55 particles with the Gaussian core exp(−4r²) in a periodic 2D cell

55 identical classical particles lie in a periodic cell of area 55, which is a square. They and their images interact by v(r) = exp(−4r²). Enclose e₀, the least value of the energy per particle e.

Bounds, including those on the frustration, are rounded outwards (lower ones down, upper ones up). Gaps come from the printed bounds.

The edges are 7.416, 7.416, and the wave exp(2πik·x) with indices (n₁ n₂) has k² = q/55, where q = n₁² + n₂². Take Ewald's split v = s + w with s = v and w = 0, as this Gaussian is narrow, and let a hat denote the Fourier transform. Then e = b + ½ Σ s(r) + ½ Σ m ŵ(k). The first sum is over a particle's partners and images, averaged over particles, and the second over k ≠ 0, with m = |Σ exp(2πik·x)|²/3025. The constant is b = [ŵ(0) − w(0)]/2 = 0. Both sums are nonnegative, so e₀ ≥ 0.

A Bravais lattice fits if its reciprocal basis has integer indices with determinant ±55. The best found are:
basis | q | first three r (partners) | ½ Σ s | e, at most
(5 −5) (3 8) | 50, 73 | 0.953 (2), 1.152 (4), 1.774 (4) | 0.03625 | 0.03625
(7 2) (3 −7) | 53, 58 | 0.982 (2), 1.027 (2), 1.328 (2) | 0.03689 | 0.03689
(1 7) (8 1) | 50, 65 | 0.953 (2), 1.087 (2), 1.243 (2) | 0.037292 | 0.03730
(5 −5) (6 5) | 50, 61 | 0.953 (2), 1.053 (2), 1.355 (2) | 0.038984 | 0.03899
The best of 304 numerical descents is lower by 0.00506. A particle's nearest partners average 0.22 at 0.99, 5.45 at 1.05–1.09, 0.15 at 1.10 and 0.073 at 1.11, and its verified energy gives e₀ ≤ 0.03119.

Following Delsarte and Yudin, move a function g(x) = Σ g_k cos(2πk·x)/55 from the first sum to the second. Both stay nonnegative if g lies below s summed over images and g_k ≥ −ŵ(k), and the bound rises by [g₀ − g(0)]/2. Linear programs find g, and Taylor bounds on boxes prove the inequality. Gaps are relative to the 0.0312 between b and the upper bound. The relaxed (dual) optimum can give an unused wave an impossible m ≤ −0.002, and the first with k² < 5.5 is named.
q up to | waves | lower bound | gap | violated | seconds
18 | 60 | 0.0042 | 87% | m(4 2) = −0.43 | 0.2
36 | 112 | 0.02197 | 30% | m(6 1) = −0.25 | 0.3
61 | 192 | 0.02887 | 7.4% | m(8 4) = −0.11 | 0.4
122 | 384 | 0.02931 | 6.0% | m(10 5) = −0.18 | 1.0
181 | 576 | 0.02969 | 4.8% | m(13 4) = −0.063 | 0.9
277 | 876 | 0.02970 | 4.8% | m(15 8) = −0.0034 | 0.9
So 0.02970 ≤ e₀ ≤ 0.03119.

Some waves of the best certificate, with m averaged over those related by symmetry (uncertified; 0 means zero within the solvers' tolerance):
indices | number | q | k | g_k | m, relaxed | m, trial
(1 0) | 4 | 1 | 0.135 | 0.249 | 0 | 0.0001
(1 1) | 4 | 2 | 0.191 | 0.234 | 0 | 0.0001
(2 0) | 4 | 4 | 0.270 | 0.205 | 0 | 0.0001
(2 1) | 8 | 5 | 0.302 | 0.192 | 0 | 0.00012
(5 4) | 8 | 41 | 0.863 | 0.00685 | 0 | 0.00099
(6 3) | 8 | 45 | 0.905 | 0.00368 | 0 | 0.0020
(7 0) | 4 | 49 | 0.944 | 0.0017 | 0 | 0.0030
(5 5) | 4 | 50 | 0.953 | 0.0015 | 0 | 0.0010
(7 1) | 8 | 50 | 0.953 | 0.0014 | 0 | 0.00092
(6 4) | 8 | 52 | 0.972 | 0.00087 | 0 | 0.0031
(7 2) | 8 | 53 | 0.982 | 0.00060 | 0 | 0.00064
(7 3) | 8 | 58 | 1.027 | 0 | 0.076 | 0.0013
(6 5) | 8 | 61 | 1.053 | 0 | 0.069 | 0.0011
(8 0) | 4 | 64 | 1.079 | 0 | 0.37 | 0.49
(7 4) | 8 | 65 | 1.087 | 0 | 0.36 | 0.49
(8 1) | 8 | 65 | 1.087 | 0 | 0.061 | 0.0002
(8 2) | 8 | 68 | 1.112 | 0.00010 | 0 | 0.0001
(6 6) | 4 | 72 | 1.144 | 0.00046 | 0 | 0.00056
(8 3) | 8 | 73 | 1.152 | 0.00042 | 0 | 0.0001
(7 5) | 8 | 74 | 1.160 | 0.00055 | 0 | 0.0002
(8 4) | 8 | 80 | 1.206 | 0.00088 | 0 | 0.0011
Over all waves, and from unrounded values, the trial's ½ Σ (ŵ + g_k) m is 87% of the gap, with 6% from (2 1), and its pairs' s − g is the rest.

The infinite triangular crystal has e = 0.02960. This cell provably frustrates it, by between 0.00010 and 0.0016 per particle.